Three proposed lower bounds for one electron and charges 4 and 3/2 at R = 0.15

In atomic units and in the continuum, h = −∇²/2 − 4/r₁ − 3/(2r₂), with the centres fixed 0.15 apart. E is its lowest level.
Test these claims.
(a) Give the centres 3/5 and 2/5 of the kinetic energy: E ≥ −8/(3/5) − (9/8)/(2/5).
(b) The first atom has at least −8, and by Newton's theorem its cloud feels at most (3/2)/0.15 from the other centre, so E ≥ −8 − (3/2)/0.15.
(c) Each centre binds the electron by at most its own 1s energy, so E ≥ −8 − 9/8.

Final and intermediate bounds are rounded outwards (lower ones down, upper ones up), with their coefficients and those of P rounded in the safe direction. Gaps come from the printed bounds.

1. A bound that holds. Put ξ = (r₁ + r₂)/0.15, η = (r₂ − r₁)/0.15, x = (1 − η)/2 and ψ = (ξ + c)^σ·e^(βη − pξ)P(x), with σ = 0.825/(2p) − 1. Then hψ/ψ + 2p²/0.15² = (GP/P − f)/(2r₁r₂), where y = 1/(ξ + c),
f = σ[2pc + σ + 1 − 2(p(c² − 1) + cσ)y + (σ − 1)(c² − 1)y²] and GP = x(1 − x)(4(p² − β²)P + 4βP′ − P″) + (1 − 2x)((2β − 0.375)P − P′).
By Barta's inequality, P > 0 and GP ≥ P·max f prove that h is at least −2p²/R², with R the distance between the centres. P comes from the power series, and a polynomial is nonnegative on [0, 1] if its coefficients' running sums are.
At p = 0.396, σ = 0.825/0.792 − 1 ≈ 0.041667, and c = 0.97 gives f ≤ 0.0755 − 0.0014y + 0.0024y² ≤ 0.0755 for 0 < y ≤ 1/1.97.
With β = 0.15, P = 1 − 0.151x + 0.079x² has GP − 0.0755P = 0.0005 + 0.0013895x + 0.006469636x² + 0.04062072x³ − 0.042443856x⁴, with running sums 0.0005, 0.0018895, 0.008359136, 0.048979856, 0.006536.
So E ≥ −2·0.396²/0.15² ≥ −13.940.

2. A trial state. Take e^(−0.39ξ)Y with Y = 1 + 0.2η + 0.04η². The volume element is (ξ² − η²)dξ dη. So for charges Z₁ and Z₂ and a decay rate w in ξ, ⟨h⟩ = 2⟨w²(ξ² − 1) + (1 − η²)Y′²/Y² − R(Z₁ + Z₂)ξ − R(Z₁ − Z₂)η⟩/(R²⟨ξ² − η²⟩), with separate averages over ξ and η. The weight e^(−0.78ξ) on ξ > 1 gives ⟨ξ⟩ = 89/39 and ⟨ξ²⟩ = 10421/1521. Also
Y² = 1 + 0.4η + 0.12η² + 0.016η³ + 0.0016η⁴ and (1 − η²)Y′² = 0.04 + 0.032η − 0.0336η² − 0.032η³ − 0.0064η⁴.
The weight Y² has mean 1.04032 on |η| < 1, and gives ⟨η⟩ = 1280/9753, ⟨η²⟩ = 23465/68271 and ⟨(1 − η²)Y′²/Y²⟩ = 86/3251. So
⟨h⟩ ≈ 2(0.39²·5.85141 + 0.0264534 − 0.825·2.28205 − 0.375·0.131242)/(0.15²(6.85141 − 0.343704)), and ⟨h⟩ ≤ −13.870.

3. The claims.
(a) comes to −16.146 (rounded down), and is sound. The best share for the first is 8/11, which gives −121/8.
(b) comes to −18. That's true, as E ≥ −13.940, but the argument fails. Newton's theorem needs a spherical cloud, and the electron can move towards the other centre.
(c) comes to −9.125, and is false: the trial state lies at least 4.745 below it. Each 1s energy uses the whole kinetic energy, and h has it only once.

Result: −13.940 ≤ E ≤ −13.87. Relative to the trial state's total binding, 13.87, the gaps are 0.50% (local energy) and 16.4% (claim (a)).